Lehmann's bounds on three ¹Σ⁺ levels of BLiH⁷⁺ (line, R = 1.5 bohr)

Two electrons move in the continuum around fixed nuclei: B, H and Li lie on a line in that order, with spacing R, where R = 1.5. In atomic units Ĥ = h₁ + h₂ + 1/r₁₂, with h = −∇²/2 − 5/r_B − 1/r_H − 3/r_Li. Energies omit the nuclear repulsion, 3/1.5 + 5/1.5 + 15/3 ≈ 10.333. The point group is C∞v, of whose rotations about the z axis only multiples of 45° are used to sort the states. In the sector ¹Σ⁺ (totally symmetric), the levels are E₀ ≤ E₁ ≤ …, with each multiplet counted once. Enclose the lowest few together.

Energy bounds are rounded outwards (lower ones and ρ down, upper ones up), and certified gaps are rounded up. Heights above E₀ and their percentages come from the printed bounds.

The states of h below −2.04 are counted by the eigenvalues above 1 of its Birman–Schwinger kernel. Expanding that in 1950 Sturmians, with a bound on the rest, shows that eigenvalue number 25 is at most 0.97, so there are only 24: 10×σ + 5×π + 2×δ. Gaussian orbitals |i⟩ approximate those, and 5×σ + π more allow for correlation. Bounds on their residuals prove h ≥ Σ eᵢ|i⟩⟨i| − 2.04(1 − P), where P projects on all 31. These are the main ones used below, with their radius about the centre of charge, their mean inverse distance from each kind of centre (which shows where they sit) and their e:

orbital | √⟨r²⟩ | ⟨1/r_B⟩ | ⟨1/r_H⟩ | ⟨1/r_Li⟩ | e
1σ | 1.21 | 5.00 | 0.67 | 0.33 | −14.175
2σ | 1.85 | 0.35 | 0.72 | 2.92 | −6.875
3σ | 0.990 | 1.05 | 1.35 | 0.58 | −5.564
4σ | 2.0 | 1.30 | 0.48 | 0.28 | −4.436
5σ | 1.4 | 0.88 | 1.14 | 0.80 | −3.978
6σ | 2.2 | 0.48 | 0.68 | 0.54 | −3.055
7σ | 2.7 | 0.39 | 0.51 | 0.74 | −2.748

Without repulsion a configuration has its bare energy, the sum of its e. A state with an electron outside P is only known to lie above −14.175 − 2.04 = −16.215, a ceiling on every bound from these orbitals. Bazley's projection restores part of the repulsion: by Cauchy–Schwarz, 1/r₁₂ is at least the operator that is (Q r₁₂ Q)⁻¹ on a set Q of configurations and 0 elsewhere, so that replacement lowers every level.

Alone in Q, a configuration is lifted by 1/⟨r₁₂⟩, which is less than its true ⟨1/r₁₂⟩, while the others stay at their bare energies. The lowest few are:

sector | configuration | bare | ⟨r₁₂⟩ | bare + 1/⟨r₁₂⟩ | ⟨1/r₁₂⟩
¹Σ⁺ | (1σ)² | −14.175 − 14.175 = −28.350 | 0.4376 | −26.06 | 3.13
¹Σ⁺ | 1σ 2σ | −14.175 − 6.875 = −21.050 | 2.964 | −20.71 | 0.347
¹Σ⁺ | 1σ 3σ | −14.175 − 5.564 = −19.739 | 1.305 | −18.97 | 1.04
¹Σ⁺ | 1σ 4σ | −14.175 − 4.436 = −18.611 | 1.109 | −17.71 | 1.26
¹Σ⁺ | 1σ 5σ | −14.175 − 3.978 = −18.153 | 1.764 | −17.59 | 0.872
¹Σ⁺ | 1σ 6σ | −14.175 − 3.055 = −17.230 | 2.567 | −16.84 | 0.479
¹Σ⁺ | 1σ 7σ | −14.175 − 2.748 = −16.923 | 3.308 | −16.62 | 0.389

That projection supplies a ρ ≤ Eₙ. Take the lowest n Ritz functions ψ of K correlated Gaussians, with upper bounds λ and residuals r = (Ĥ − λ)ψ. If their matrix of (Ĥ − x)(Ĥ − ρ) has k negative eigenvalues, then at least k levels lie between x and ρ, so Eₙ₋ₖ > x. That is Lehmann's bound. Even with half its kinetic energy, h is certified to stay above −32. So with T the electrons' kinetic energy and any s > 0, Ĥ + c ≥ (T + s)/2 for c = 64 + s/2. Dividing the product by Ĥ + c gives a weighted bound, in which (ρ + c)μ takes the place of ‖r‖² when x is near λ, for a certified μ ≥ 2⟨r|(T + s)⁻¹|r⟩. For comparison, "one by one" estimates the gap from applying that to single functions from the top down, each taking as its ρ the better of the result for the level above and Bazley's bound on it.

¹Σ⁺ has 15·16/2 (σ⊗σ) + 6·7/2 (π⊗π) + 2·3/2 (δ⊗δ) = 144 configurations. With Q made from the lowest orbitals:

orbitals | size of Q | E₀ ≥ | E₁ ≥ | E₂ ≥ | E₃ ≥
1 | 1 | −26.065 | −21.050 | −19.739 | −18.611
2 | 3 | −26.065 | −20.713 | −19.739 | −18.611
3 | 6 | −26.045 | −20.710 | −18.950 | −18.611
5 | 7 | −26.040 | −20.710 | −18.948 | −18.611
7 | 16 | −25.985 | −20.709 | −18.902 | −17.681
12 | 25 | −25.982 | −20.708 | −18.898 | −17.678
18 | 47 | −25.969 | −20.708 | −18.893 | −17.645
24 | 73 | −25.960 | −20.708 | −18.885 | −17.643
28 | 102 | −25.893 | −20.707 | −18.879 | −17.636
31 | 144 | −25.676 | −20.706 | −18.844 | −17.542

Take n = 3, ρ = −17.542, s = 20 and c = 74. In brackets is each Ritz value's gap to its weighted lower bound, with both rounded outwards:

K | λ₀ | λ₁ | λ₂ | seconds
12 | −25.242 (4.106) | −20.515 (6.622) | −18.604 (7.319) | 0.1
24 | −25.342 (0.486) | −20.672 (0.912) | −18.760 (2.431) | 0.3
48 | −25.368 (0.049) | −20.693 (0.209) | −18.802 (0.602) | 1
96 | −25.3705 (0.0054) | −20.6976 (0.0171) | −18.809 (0.057) | 3.5
192 | −25.37076 (0.00048) | −20.6980 (0.0012) | −18.8100 (0.0046) | 12
384 | −25.370785 (0.000057) | −20.69803 (0.00028) | −18.81006 (0.00082) | 56

At K = 384, the certified gaps compare with the estimates from the matrix's diagonal alone:

level | ‖r‖²/(ρ − λ) | unweighted gap | μ(ρ + c)/(ρ − λ) | weighted gap | one by one
E₀ | 3.99/7.828785 ≈ 0.51 | 0.52 | 7.79×10⁻⁶·56.458/7.828785 ≈ 5.6×10⁻⁵ | 0.000057 | 8.9×10⁻⁵
E₁ | 2.58/3.15603 ≈ 0.82 | 0.82 | 1.51×10⁻⁵·56.458/3.15603 ≈ 0.00027 | 0.00028 | 0.00044
E₂ | 2.98/1.26806 ≈ 2.4 | 2.4 | 1.82×10⁻⁵·56.458/1.26806 ≈ 0.00081 | 0.00082 | 0.00081

level | leading configurations (uncertified) | best enclosure | height above E₀
E₀ | (1σ)² 99% | [−25.370842, −25.370785] | —
E₁ | 1σ 2σ over 99% | [−20.69831, −20.69803] | [4.672475, 4.672812] (±0.0036%)
E₂ | 1σ 3σ 93%, 1σ 5σ 5% | [−18.81088, −18.81006] | [6.559905, 6.560782] (±0.0067%)